A two-dimensional donor with Rashba coupling, in an in-plane Zeeman field

In effective atomic units, H = ½p² + 0.25(σ_xp_y − σ_yp_x) − σ_x − 1/r, with Pauli matrices σ. Enclose E, the lowest level with even parity under x → −x combined with σ_x, in the 2D continuum.

Bounds are rounded outwards (lower ones down, upper ones up), and each ε up to which W ≥ 0 is proved is rounded down. Gaps and percentages come from the printed numbers.

Without the attraction, H₀ has the lowest band ½p² − √((0.25p_y − 1)² + (0.25p_x)²). At its minimum the spin lies along the field, and the energy is E₀ = −0.25²/2 − 1 = −33/32. Below, a label (m, spin) stands for its normalized projection on the mirror sector, so that m = 0 with ↑ has the spinor (|↑⟩ + |↓⟩)/√2.

Absorbing the coupling into a matrix gauge field costs at most (0.0625 + 0.0625)/2, so the diamagnetic inequality gives E ≥ −2 − 0.0625 − 1 = −3.0625. Giving 0.44p² to the attraction puts its lowest level in this sector, n = 1/2, at −2/0.88. Then the band of H₀ − 0.44p² starts at −0.25²/0.24 − 1 = −121/96. Together, E ≥ −3.534. From above, the trial function e^(−λr) with n, m, spin = 1/2, 0, ↑ has ⟨H⟩ = 0.5λ² − 2λ − 1, and λ = 2 gives E ≤ −3.

To prove E ≥ ε, show that H − ε has no negative eigenvalue. For a share t of the kinetic energy, write H − ε = [t(p² + λ²)/2 − 1/r] + W. The bracket is diagonal in the Sturmians, which are Coulomb functions with the common exponent λ and ⟨1/r⟩ = 1. Its entries are tλn − 1, with n = radial nodes + |m| + ½, so only the first few are negative. If W ≥ 0, then W ≥ WP(PWP)⁻¹PW for any projector P (Aronszajn), and with P on a few Sturmians that leaves a finite matrix. For one function φ, with w = ⟨s, Wφ⟩ on each Sturmian s, the determinant changes sign, so that one negative eigenvalue is lifted, if ⟨φ, Wφ⟩ + Σw²/(tλn − 1) < 0. Sturmians left out of a table have w = 0.

Take t = 0.89, λ = 2 and ε = −3.067. Then the band of H₀ − 0.445p² starts at −0.25²/0.22 − 1 = −113/88. That is at least ε + tλ²/2 = −1.287, so W ≥ 0. For the single Sturmian φ with n, m, spin = 1/2, 0, ↑,
  Wφ = [0.11/r + 1.067 + 0.25(σ_xp_y − σ_yp_x) − σ_x]φ.
The table has each operator's element between s and φ at λ = 1. By scaling, w is their sum with the weights 1.067/2 = 0.5335, 0.25 and −1/2 = −0.5, plus 0.11 for s = φ.
s (n, m, spin) | overlap | σ_xp_y − σ_yp_x | σ_x | w | tλn − 1 | w²/(tλn − 1)
1/2, 0, ↑ | 1/2 | 0 | 1/2 | 0.12675 | −0.11 | −0.14605
3/2, 0, ↑ | −1/2 | 0 | −1/2 | −0.016750 | 1.67 | 1.68e-4
3/2, 1, ↓ | 0 | √2/2 | 0 | 0.17678 | 1.67 | 0.018713
The last column and ⟨φ, Wφ⟩ = 0.12675 add up to −4.2e-4 < 0. That lifts the bracket's only negative entry, so E ≥ −3.067.

A mixture φ = Σ c·s does better, at t = 0.62, λ = 2.5 and ε = −3.06. Then the band of H₀ − 0.31p² starts at −0.25²/0.76 − 1 = −329/304. That covers ε + tλ²/2 = −1.1225. With ⟨X⟩ for ⟨s, Xφ⟩ at λ = 2.5,
  w = ⟨s, Wφ⟩ = 0.95·n·c − 0.065⟨1⟩ + 0.25⟨σ_xp_y − σ_yp_x⟩ − ⟨σ_x⟩.
s (n, m, spin) | c | ⟨1⟩ | ⟨σ_xp_y − σ_yp_x⟩ | ⟨σ_x⟩ | w | tλn − 1 | w²/(tλn − 1)
1/2, 0, ↑ | 15 | 3.200 | −0.7071 | 3.200 | 3.540 | −0.225 | −55.70
3/2, 0, ↑ | −1 | −3.600 | 0 | −3.600 | 2.409 | 1.325 | 4.380
3/2, 1, ↑ | 0 | 0 | 0 | −0.6000 | 0.6000 | 1.325 | 0.27
3/2, 1, ↓ | −1 | −0.60000 | 10.607 | 0 | 1.266 | 1.325 | 1.210
5/2, 0, ↑ | 0 | 0.4000 | 0.7071 | 0.4000 | −0.2492 | 2.875 | 0.022
5/2, 1, ↑ | 0 | 0 | 0 | 0.3464 | −0.3464 | 2.875 | 0.042
5/2, 1, ↓ | 0 | 0.3464 | −1.225 | 0 | −0.3288 | 2.875 | 0.038
Here Σ cw = 49.43 and the last column sums to −49.74. Their total is negative, so E ≥ −3.06.

Now P takes all Sturmians with n ≤ N. The upper bound is Rayleigh–Ritz's in the same shells, with its own λ, and both are checked in interval arithmetic.
N | functions | λ | t | lower | upper | gap/binding | seconds, given λ
1/2 | 1 | 2 | 0.89 | −3.066 | −3.000 | 0.033 | 0.009
3/2 | 4 | 2.3 | 0.73 | −3.04971 | −3.04902 | 3.4e-4 | 0.009
5/2 | 9 | 2.3 | 0.73 | −3.0495515 | −3.049538 | 6.7e-6 | 0.009
9/2 | 25 | 2.3 | 0.73 | −3.0495492996 | −3.0495492983 | 6.4e-10 | 0.01
The binding energy obeys 2.0182992983 ≤ E₀ − E ≤ 2.0182992996, and relative gaps use its lower end. The earlier lower bounds fall short of the best upper one by 0.64% (diamagnetic inequality), 24% (shared kinetic energy), 0.86% (one-function projection) and 0.52% (mixture).

Perturbation theory from −2 adds −1 at first order, and −0.0625 (|m| = 1) at second order. Its total, −3.0625, is below the best lower bound by 0.64% of the binding energy.

At N = 3/2 and λ = 2.3, a small t leaves more Sturmians with tλn < 1, and a large t makes W ≥ 0 fail sooner:
t | 1/(tλ) | W ≥ 0 is proved up to ε = | lower
0.07 | 6.21 | −1.219 | none found
0.2 | 2.17 | −1.569 | −3.071
0.4 | 1.09 | −2.111 | −3.0513
0.73 | 0.596 | −3.047 | −3.04971
0.86 | 0.506 | −3.498 | −3.499

The best Ritz function's moments (uncertified), with the first trial's in brackets, are ⟨1/r⟩ ≈ 4.01 (4.00), ⟨r⟩ ≈ 0.497 (0.500), ⟨σ_xp_y − σ_yp_x⟩ ≈ −0.395 (0) and ⟨σ_x⟩ ≈ 0.993 (1.00). The weights of abs(m) = 0 and 1 are 0.9852 and 0.0148.

Varying the Zeeman field:
Zeeman field | E₀ | binding at least | at most
0 | −0.03125 | 2.0305 | 2.0306
0.5 | −0.53125 | 2.0227 | 2.0228
1 | −33/32 | 2.0182 | 2.0183
2 | −65/32 | 2.0133 | 2.0134
4 | −4.03125 | 2.0088 | 2.0089

The sector's lowest level of H + gσ_x is concave in g, and its slope is the mean ⟨σ_x⟩. So the chords between lower bounds at ±g and E ≤ −3.0495492983 enclose that mean.
g | lower at g | lower at −g | mean ≥ | ≤
0.3 | −2.7519342915 | −3.3476976582 | 0.9920 | 0.9939
0.03 | −3.0197602476 | −3.0793435890 | 0.99296 | 0.99315
0.003 | −3.0465701552 | −3.0525284962 | 0.993047 | 0.993066